SU(4) electrons at fillings 1/3, 9/10 and 11/10 of graphene's N = 2 Landau level, with Yukawa repulsion

Electrons with four degenerate flavours on the infinite plane are confined to graphene's N = 2 Landau level, with ν particles per flux quantum. Lengths are in magnetic lengths ℓ, and energies in e²/ℓ. The pair potential is v(r) = exp(−0.3r)/r, with transform v̂(k) = 2π/√(k² + 0.09). The level's form factor is F = 1 − (3/4)x + (1/16)x², with x = k². We bound ε, the least interaction energy per particle less the uniform mean field, over all flavour states, in this projected model.

Bounds are rounded outwards: lower ones and their terms down, and upper ones (the trial states' energies) up. Gaps and percentages come from the printed numbers.

The guiding centres Rⱼ have a structure factor s = ⟨|Σⱼ exp(ik·Rⱼ)|²⟩/N ≥ 0, averaged over angles and without the mean density's peak. Write x = k² and [f] = ∫s f exp(−x/2) dx. A particle has on average aₘ = 2ν − 2(−1)ᵐ + [Lₘ] ≥ 0 partners of relative angular momentum m, with Laguerre's Lₘ(x). Swapping a pair's flavours gives −(−1)ᵐ, so the SU(4) generators' structure factor, also nonnegative, has moments [Lₘ]′ = 15/2 − (5/4)aₘ for even m and −15/2 + (3/4)aₘ for odd m. With U = (1 − (3/4)x + (1/16)x²)² v̂/(4π), ε = ε₀ + [U]/2, where ε₀ = −½∫U exp(−x/2) dx = −0.24813, rounded down. Since s ≥ 0, any W ≤ U has [W] ≤ [U], and any Y ≥ 0 has [Y] ≥ 0. A certificate is a W whose moment the constraints bound from below. Interval arithmetic proves each inequality for all x > 0.

ν = 1/3.
W = 0.0692975L₀ + 0.0449L₂ + 0.03953L₃ + 0.02024L₄ + 0.0027L₅ = 0.1766675 − 0.30285x + 0.31193x²/2 − 0.14749x³/6 + 0.03374x⁴/24 − 0.0027x⁵/120 ≤ U
Y = 0.00001L₀ ≥ 0

x | 0.5 | 1 | 1.8 | 2.5 | 4 | 7 | 9.5 | 16.3
U | 0.2671 | 0.0468 | 0.0079 | 0.0729 | 0.2472 | 0.2648 | 0.0379 | 3.576
W | 0.0612 | 0.0066 | 0.0078 | 0.0630 | 0.2243 | 0.2647 | 0.0093 | 3.572
Y | 0.00001 | 0.00001 | 0.00001 | 0.00001 | 0.00001 | 0.00001 | 0.00001 | 0.00001

So [W] − [Y]′ = 0.18434 − 0.353335ν + 0.06931a₀ + 0.0449a₂ + 0.03953a₃ + 0.02024a₄ + 0.0027a₅, and ε ≥ −0.24813 + 0.03328 = −0.21485.

ν = 9/10. No short certificate was found that gains much.

ν = 11/10. No short certificate was found that gains much.

Upper bounds come from Hartree–Fock states with full flavours and one partly filled. Uniform occupation f of a flavour gives its particles fε₀. Each crystal starts as named and is iterated towards self-consistency, which changes its pattern where marked. One crystal that converged poorly, and one with nearly the same aₘ as another, are left out.

State | ν = 1/3 | ν = 9/10 | ν = 11/10
uniform occupation | −0.0827 | −0.2233 | −0.2278
stripes | −0.1703 (period 5.5) | −0.2314 (period 6.5) | −0.2344 (period 6.5)
triangular Wigner crystal | −0.1623 | −0.2341 (of holes) | −0.2366
triangular crystal of 2-particle bubbles | −0.1830 | – | −0.2358 (relaxed to a honeycomb)
triangular crystal of 3-particle bubbles | −0.1586 | – | –

Optimized lower bounds follow, first from the pair constraints up to a given m, and last with one group of them left out.

Constraints | ν = 1/3 | ν = 9/10 | ν = 11/10 | Time
s ≥ 0 alone | −0.2482 | −0.2482 | −0.2482 | –
m ≤ 1 | −0.2482 | −0.2482 | −0.2482 | 0.04 s
m ≤ 3 | −0.2371 | −0.2482 | −0.2482 | 0.04 s
m ≤ 5 | −0.2148 | −0.2482 | −0.2482 | 0.08 s
m ≤ 7 | −0.2148 | −0.2482 | −0.2482 | 0.09 s
m ≤ 11 | −0.2146 | −0.2482 | −0.2482 | 0.2 s
m ≤ 15 | −0.2146 | −0.2482 | −0.2482 | 0.4 s
m ≤ 19 | −0.2146 | −0.2482 | −0.2482 | 0.4 s
m ≤ 18 without aₘ ≥ 0 | −0.2482 | −0.2482 | −0.2482 | –
m ≤ 19 without the flavour channel | −0.2146 | −0.2482 | −0.2482 | –

With gaps relative to the best trial energy:
At ν = 1/3, −0.2146 ≤ ε ≤ −0.1830 (17%); at maximal polarization, the pair constraints of the one partly filled flavour give ε ≥ −0.2136.
At ν = 9/10, −0.2482 ≤ ε ≤ −0.2341 (6.0%); at maximal polarization, the pair constraints of the one partly filled flavour give ε ≥ −0.2346.
At ν = 11/10, −0.2482 ≤ ε ≤ −0.2366 (4.9%); at maximal polarization, the pair constraints of the one partly filled flavour give ε ≥ −0.2371.

The first amplitudes at the relaxations' optima are uncertified, and 0 means under 0.0005. They're left out for ν = 9/10 and ν = 11/10.

m | 0 | 1 | 2 | 3 | 4 | 5 | 6 | 7
pseudopotential Vₘ | 0.339 | 0.207 | 0.211 | 0.172 | 0.125 | 0.0854 | 0.0654 | 0.0524
ν = 1/3: aₘ with pair constraints | 0 | 0.68 | 0 | 0 | 0 | 0 | 1.46 | 5.35
in the best trial state | 0 | 1.04 | 0 | 0.37 | 0 | 1.08 | 0 | 1.63